The transverse-field Ising model on an 11-site fragment of the kagome lattice, at Γ = 3

With Pauli matrices on 11 sites, H = C − Γ Σ Xᵢ and C = Σ J ZᵢZⱼ over 13 bonds:
J = 1 on 1–3, 2–4, 3–4, 3–5, 4–5, 5–6, 5–7, 6–7, 6–8, 7–9, 8–10, 9–11, 10–11
Bound the lowest energy E₀.

Bounds are rounded outwards (lower ones down, upper ones up), and the values g(b) are rounded down before they are summed. Errors come from the printed bounds.

C is least, −9, in 12 configurations, such as {2,3,6,9,10} down, which frustrates 4–5, 5–7. So −9 − 11×3 = −42 ≤ E₀ ≤ −33, the energy with every X = 1. Give each site half of its bonds' energy, of size at most ½Σ|J|. Xᵢ anticommutes with that, so E₀ ≥ −2×√(3² + 0.5²) − 4×√(3² + 1²) − 4×√(3² + 1.5²) − √(3² + 2²) ≥ −35.754.

No off-diagonal element is positive, so E₀ ≥ min Hψ/ψ over configurations, for any ψ > 0 (Barta). Take ψ = r^(C/2) with r = 0.858. If flipping site i raises C by 2bᵢ, then Hψ/ψ = Σ g(bᵢ) with g(b) = −b/2 − 3×0.858ᵇ, which is at least −3.626 at b = 4, −3.395 at 3, −3.209 at 2, −3.074 at 1, −3 at 0, −2.997 at −1, −3.076 at −2, −3.25 at −3, −3.536 at −4. The worst configuration at each value of C:
C | configurations | down spins of the worst | Hψ/ψ
−9 | 12 | {2,3,6,9,10} | 2g(3) + 4g(2) + 4g(1) + g(0) ≥ −34.922
−7 | 54 | {3,6,9,10} | 2g(3) + 4g(2) + 2g(1) + g(0) + 2g(−1) ≥ −34.768
−5 | 196 | {1,2,6,9,10} | g(3) + 4g(2) + 3g(1) + 2g(−1) + g(−2) ≥ −34.523
−3 | 378 | {1,6,9,10} | g(3) + 4g(2) + 2g(1) + 2g(−1) + g(−2) + g(−3) ≥ −34.699
−1 | 424 | {6,9,10} | g(3) + 4g(2) + g(1) + 2g(−1) + g(−2) + 2g(−3) ≥ −34.875
1 | 396 | {1,2,9,10} | 3g(2) + 2g(1) + g(0) + 3g(−1) + g(−3) + g(−4) ≥ −34.552
3 | 312 | {1,9,10} | 3g(2) + g(1) + g(0) + 3g(−1) + 2g(−3) + g(−4) ≥ −34.728
5 | 164 | {9,10} | 3g(2) + g(0) + 3g(−1) + 3g(−3) + g(−4) ≥ −34.904
7 | 76 | {1,10} | g(2) + g(1) + 2g(0) + 2g(−1) + g(−2) + 3g(−3) + g(−4) ≥ −34.639
9 | 30 | {10} | g(2) + 2g(0) + 2g(−1) + g(−2) + 4g(−3) + g(−4) ≥ −34.815
11 | 4 | {1} | g(1) + 2g(−1) + 4g(−2) + 3g(−3) + g(−4) ≥ −34.658
13 | 2 | {} | 2g(−1) + 4g(−2) + 4g(−3) + g(−4) ≥ −34.834
So Barta's bound is E₀ ≥ −34.922.

The eigenvector certifies −34.01549 ≤ E₀ ≤ −34.01548. It has mean X ≈ 0.97, and weight ≈ 0.024 on the 12 minima of C. Optimized Barta and Rayleigh bounds, with sizes counted after symmetry, and errors from that upper end relative to the 1.01548 that it gains below −33:
  log ψ ∝ C (1 parameter): −34.912 (88%) and −34.0070 (0.84%)
  a weight per bond (8 parameters): −34.650 (62%) and −34.0085 (0.69%)
  + ZᵢZⱼ at distance 2 (15 parameters, 0.2 s): −34.111 (9.4%) and −34.01524 (0.024%)
  + all ZᵢZⱼ (24 parameters, 0.2 s): −34.051 (3.5%) and −34.01545 (<0.01%)
  + any function of each bᵢ (28 parameters, 0.3 s): −34.028 (1.2%) and −34.01548 (<0.01%)
Minimizing ⟨H⟩ subject only to ⟨O†O⟩ ≥ 0 needs no enumeration. It gives −34.036 (2.0%; 78 moments) with O spanned by 1 and single Paulis, −34.036 (2.0%; 152 moments) with bond ZZ too and −34.01565 (0.017%; 793 moments, 0.7 s) with all bond strings.

The two simple lower bounds at other fields, each retuned, with wC shared out among the sites and the rest bounded by C's minimum:
Γ | w | anticommutation ≥ | r | Barta ≥ | E₀ ≤
0.25 | 0.2 | −11.06 | 0.464 | −9.98 | −9.48
1 | 0.75 | −17.21 | 0.69 | −15.33 | −13.86
10 | 1 | −110.88 | 0.9522 | −110.63 | −110.31